Classical Heisenberg spins on the square lattice, with J₁, J₂ and J₄

The infinite square lattice consists of the integer points (x, y), with metric R² = x² + y². Each site has a classical unit vector S in three dimensions, and H = Σ J Sᵢ·Sⱼ, counting each pair once, with couplings labelled by symmetry class.

class | R² | example | pairs per site
1 | 1 | (0,0) to (1,0) | 2
2 | 2 | (0,0) to (1,1) | 2
4 | 5 | (0,0) to (2,1) | 4

Bound the ground-state energy per site, E₀, for (J₁, J₂, J₄) = (−8, 1, 1), (5, 2, −1), (−10, 8, 5) and (6, 4, −1).

Decimal bounds are rounded outwards (lower ones down, upper ones up). Gaps come from the printed bounds.

The Luttinger–Tisza method relaxes |S| = 1 on every site to ⟨|S|²⟩ = 1 on average. The energy is then a quadratic form in Fourier modes, so E₀ ≥ min λ(k), where λ is Λ = ½ Σ J e^(ik·r), summed over the separations r. Here k·r = ux + vy.
Λ = J₁(cos u + cos v) + 2J₂ cos u cos v + 2J₄(cos 2u cos v + cos u cos 2v)

Symmetric points of the zone give:
k₁ = (0°, 0°): 2J₁ + 2J₂ + 4J₄
k₂ = (180°, 0°): −2J₂
k₃ = (180°, 180°): 2J₂ − 2J₁ − 4J₄

For (−8, 1, 1), in terms of each class's mean C = ⟨Sᵢ·Sⱼ⟩, the energy per site is E = −16C₁ + 2C₂ + 4C₄ ≥ −22. A squared sum of the spins a, b, c, … of a cluster is never negative, and averaging it over the cluster's symmetry images constrains these means. Brackets give the classes of its pairs. Elaborate squares can do better than simple ones, but are listed only where they match the best bound from λ.
On the square a (0,0), b (1,0), c (0,1), d (1,1) [ab, ac, bd, cd in class 1; ad, bc in 2], ⟨|a − b − c + d|²⟩ = 4 − 8C₁ + 4C₂, so L₁ = 1 − 2C₁ + C₂ ≥ 0.
On the 4-site cluster a (−1,−1), b (0,0), c (1,0), d (0,1) [bc, bd in 1; ab, cd in 2; ac, ad in 4], L₂ = ⟨|a − 2b + c + d|²⟩ = 7 − 8C₁ − 2C₂ + 4C₄ ≥ 0. So E + 11 = 4L₁ + L₂ ≥ 0.
In floating point, λ = −10, −2, 14 at the symmetric points. A numerical search suggests the line k = (q, 0). Along it, with t = cos q, λ = 4t² − 4t − 10, which is least at t = 1/2, where it is −11. The least found is −11, at k = (60°, 0°).
Coplanar spins at azimuth k·r on the site at r, with k = (60°, 0°), all at polar angle 90° (as whenever none is given), have C = (3/4, 1/2, 0) and E = −11. So E₀ = −11. Relative to the size of the upper bound, the gaps were 100% (bonds) and 0 (squares). The lower bound used only ⟨|S|²⟩ = 1, so it holds for every mode. The uniform mode has eigenvalue −10, so at magnetization M, E ≥ −11 + M², and a field h ≥ 2, which adds −hM, saturates the spins.

For (5, 2, −1), E = 10C₁ + 4C₂ − 4C₄ ≥ −18.
On the sites of L₁, ⟨|a + b + c + d|²⟩ = 4 + 8C₁ + 4C₂, so L₃ = 1 + 2C₁ + C₂ ≥ 0.
On a (0,0), b (1,0), c (0,1), d (2,1), e (1,2), f (2,2) [ab, ac, df, ef in 1; bc, bd, ce, de in 2; be, cd in a further class 3, with R² = 4; ad, ae, bf, cf in 4; af in a further class 5, with R² = 8], ⟨|d + e + f − a − b − c|²⟩ = 6 + 8C₁ − 8C₄ − 4C₃ − 2C₅, so 3 + 4C₁ − 4C₄ − 2C₃ − C₅ ≥ 0. On a (0,0), b (2,0), c (0,1), d (1,1), e (1,2), f (2,2) [ac, cd, de, ef in 1; ad, bd, ce, df in 2; ab, bf in 3; ae, bc, be, cf in 4; af in 5], ⟨|2a + 2b − 2c − d − 2e + 2f|²⟩ = 21 − 8C₁ − 4C₂ − 32C₄ + 16C₃ + 8C₅ ≥ 0. Adding these two with weights 8 and 1 cancels C₃ and C₅ and leaves L₄ = 45 + 24C₁ − 4C₂ − 64C₄ ≥ 0. So E + 113/16 = (17/4)L₃ + (1/16)L₄ ≥ 0.
Here λ = 10, −4, −2 at the symmetric points. A numerical search suggests the line k = (180°, q). Along it, with t = cos q, λ = 4t² − t − 7, which is least at t = 1/8, where it is −113/16. The least found is −7.0625, at k = (180°, 82.8°).
Coplanar spins with k = (180°, 82.8°) have C = (−0.43733, −0.12533, 0.54696) and E ≤ −7.0624. So −113/16 ≤ E₀ ≤ −7.0624. The gaps were 155% (bonds) and 0.0014% (squares, at the level of rounding).

For (−10, 8, 5), E = −20C₁ + 16C₂ + 20C₄ ≥ −56.
On (0,0), (2,1), (1,2) [bc in 2; ab, ac in 4], L₅ = ⟨|a + b + c|²⟩ = 3 + 2C₂ + 4C₄ ≥ 0.
On the sites of L₂, ⟨|a − b + c + d|²⟩ = 4 − 4C₁ + 4C₄, so L₆ = 1 − C₁ + C₄ ≥ 0. So E + 24 = 8L₁ + 4L₅ + 4L₆ ≥ 0.
Here λ = 16, −16, 16 at the symmetric points. A numerical search suggests the line k = (q, 0). Along it, with t = cos q, λ = 20t² + 16t − 20, which is least at t = −2/5, where it is −116/5. The least found is −116/5, at k = (113.6°, 0°). A grid of N steps along each reciprocal period misses at most B(2π/N)²/8, where B sums bounds on Λ's second derivatives in those phases. With B = 152, the grids N = 8, 64, 8192 (refined only where needed, in interval arithmetic) have the least λ = −21.3137, −23.1940, −23.2000, and so prove E₀ ≥ −33.1, −23.38, −23.2001.
Coplanar spins with k = (113.6°, 0°) have C = (0.299825, −0.400349, −0.539895) and E ≤ −23.1999. So −23.2001 ≤ E₀ ≤ −23.1999. The gaps were 141% (bonds), 3.4% (squares) and 0.00086% (Luttinger–Tisza, all from the grid and rounding).

For (6, 4, −1), E = 12C₁ + 8C₂ − 4C₄ ≥ −24.
On the sites of L₅, L₇ = ⟨|b + c − a|²⟩ = 3 + 2C₂ − 4C₄ ≥ 0. So E + 9 = 6L₃ + L₇ ≥ 0.
Here λ = 16, −8, 0 at the symmetric points. A numerical search suggests the line k = (180°, q). Along it, with t = cos q, λ = 4t² − 4t − 8, which is least at t = 1/2, where it is −9. The least found is −9, at k = (180°, 60°).
Coplanar spins with k = (180°, 60°) have C = (−1/4, −1/2, 1/2) and E = −9. So E₀ = −9. The gaps were 167% (bonds) and 0 (squares).